Quantum Max Cut on a tree with 6 vertices

On 6 qubits, hᵢⱼ = (1 − SWAPᵢⱼ)/2 projects on a singlet. Bound the top eigenvalue λ of Σ hᵢⱼ over the 5 edges 1–2, 2–3, 3–4, 3–5, 3–6.

Bounds are rounded outwards (lower ones down, upper ones up). Percentages come from the printed bounds, and the share of λ that the matching achieves is rounded down.

Any state's score bounds λ from below. A maximum cut, {1,3} | {2,4,5,6}, takes every edge, and scores 5/2 as a product state. Singlets on the matching 1–2, 3–6 leave 1/4 on the other edges, and score 2 + 3/4 = 2.75.

From above, a star of d edges has Σh ≤ (d+1)/2, so the positive parts of 2⟨h⟩ − 1 form a fractional matching. Its dual, yᵢ + yⱼ ≥ 1 with y = 1 on {1,3} (0 elsewhere), gives λ ≤ (5 + 2)/2 = 3.5.

Squares of Hermitian operators are nonnegative, and expand by h² = h and {hᵢⱼ, hᵢₖ} = (hᵢⱼ + hᵢₖ − hⱼₖ)/2.
  (9 − 8h₁₂ − 3h₂₃)² = 81 − 68h₁₂ − 33h₂₃ − 12h₁₃, weight 1
  (9 − 2h₂₃ − 4(h₃₄ + h₃₅ + h₃₆))² = 81 − 20h₂₃ − 36(h₃₄ + h₃₅ + h₃₆) − 4(h₂₄ + h₂₅ + h₂₆) − 8(h₄₅ + h₄₆ + h₅₆), weight 2
The weighted sum is ≥ 0, with constant 81 + 2×81 = 243. Dropping non-edges, each coefficient of −h should reach 72:
  1–2: 68, short by 4
  2–3: 33 + 2×20 = 73
  3–4, 3–5, 3–6: 2×36 = 72
Since h ≤ 1, λ ≤ (243 + 4)/72 < 3.4306.

Diagonalization certifies 3.34699 ≤ λ ≤ 3.34700. Measured from the lower end, the stars are 4.6% off and these squares 2.5%. At level k of a hierarchy, a semidefinite program finds the best sum of squares of degree-k polynomials in Paulis or swaps:
  Pauli level 1 (7 moments): λ ≤ 5.0001, 49% off
  swap level 1 (19 moments): λ ≤ 3.3514, 0.13% off
  Pauli level 2 (19 moments): λ ≤ 3.3487, 0.051% off
  swap level 2 (23 moments): λ ≤ 3.34700, <0.001% off

Uncertified ⟨h⟩ at swap level 1 (in brackets, the top eigenstate), for one edge of each symmetry class: 0.94 (0.94) on 1–2, 0.46 (0.45) on 2–3, 0.65 (0.65) on 3–4.

Total spin 3 scores 0. For each lower total spin S, the top eigenvalue, and its bound from swap level 1 with ⟨hS²⟩ = S(S+1)⟨h⟩ imposed:
  S = 2, irrep [5,1], dimension 6 − 1 = 5: x/2 ≈ 2.543, where x³ − 8x² + 16x − 6 = 0; bound 2.544
  S = 1, irrep [4,2], dimension 15 − 6 = 9: x/2 ≈ 3.347, where x³ − 12x² + 40x − 30 = 0; bound 3.348
  S = 0, irrep [3,3], dimension 20 − 15 = 5: x/2 ≈ 2.866, where x² − 8x + 13 = 0; bound 2.867
Only S = 1 has a bound reaching λ.

By the printed squares alone, the matching achieves 2.75/3.4306 ≥ 80.1% of λ.